Entropy of a five-state model with exclusions up to second neighbours on the square lattice

Each site of the infinite square lattice is in one of the states a, b, c, d, e. Horizontal, vertical and diagonal neighbours may not form the pairs bd, be, cc, de or ee, in either order. All allowed configurations have weight 1. Bound κ = lim Z^(1/N), where Z sums these weights on a rectangle of N sites with free boundaries. The entropy per site is ln κ.

Bounds are rounded outwards (lower ones down, upper ones up), and the gaps between them come from the printed numbers.

Let λₙ and μₙ be the growth factors of Z per row on an open strip and on a cylinder, with rows of n sites. Building Z column by column instead uses a matrix S that is symmetric, because the weights are mirror symmetric. Rayleigh's principle for S, with half of a strip as trial vector, gives κ^(n−m) ≥ λₙ/λₘ for odd m < n, and tr Sⁿ gives κⁿ ≤ μₙ for even n (Calkin–Wilf).

Each growth factor is the top eigenvalue of a transfer matrix T. Rows equivalent under spatial symmetry or exchanging b with d form one class, as do those joined by a slash, which continue alike. Entry (i, j) sums the weights of all rows of class j that can follow one of class i. Rows that are forbidden, or that nothing can follow, are left out.

Strip of 1, on a, b, c, e: T = [1 2 1 1; 1 1 1 0; 1 2 0 1; 1 0 1 0] has the characteristic factor x⁴ − 2x³ − 6x² + 1, so λ₁ ≈ 3.6314.
Strip of 2, on aa, ab/bb, ac, ae, bc, ce: T = [1 6 2 2 4 2; 1 3 2 0 2 0; 1 6 0 2 0 0; 1 0 2 0 0 0; 1 3 0 0 0 0; 1 0 0 0 0 0] maps (32, 19, 20, 9, 11, 4) to (256, 151, 164, 72, 89, 32), so 151/19 ≤ λ₂ ≤ 164/20. Numerically, λ₂ ≈ 8.0201. Closing it changes nothing, so μ₂ = λ₂.
Cylinder of 3, on aaa, aab/abb/bbb, aac, aae, abc/bbc, ace: T = [1 14 3 3 18 6; 1 7 3 0 9 0; 1 14 0 3 0 0; 1 0 3 0 0 0; 1 7 0 0 0 0; 1 0 0 0 0 0] maps (149, 83, 83, 24, 44, 9) to (2478, 1375, 1383, 398, 730, 149), so 149/9 ≤ μ₃ ≤ 1383/83. Numerically, μ₃ ≈ 16.591.

Each eigenvalue lies between a Rayleigh quotient and the largest ratio (Tv)ᵢ/vᵢ of a positive vector (Collatz–Wielandt), and what follows uses those enclosures unrounded, or the exact values. The table takes the best m, and gives the least gap so far in ln κ over the entropy, Δ ≈ 0.92 per site. The time at n = 5 includes finding μ₅.
n | m | κ ≥ | κ ≤ | gap/Δ | time
2 | 1 | 2.2085 | 2.8320 | 27% | <0.01 s
3 | 1 | 2.3920 | – | 18% | <0.01 s
4 | 3 | 2.4766 | 2.5555 | 3.4% | <0.01 s
5 | 3 | 2.4961 | – | 2.6% | 0.03 s
6 | 5 | 2.5049 | 2.5248 | 0.86% | 0.3 s
7 | 5 | 2.5070 | – | 0.77% | 0.4 s
8 | 7 | 2.5081 | 2.5166 | 0.37% | 12 s

Parity matters here: λ₃/λ₂ = 2.591 exceeds κ.

Altogether 0.9195 ≤ ln κ ≤ 0.9230. With activities exp(∓0.2) for state a, μ₈ gives κ ≤ 2.2909 and κ ≤ 2.7976. By convexity, with κ ≥ 2.5081, its share ρ of the sites obeys 0.452 ≤ ρ ≤ 0.547.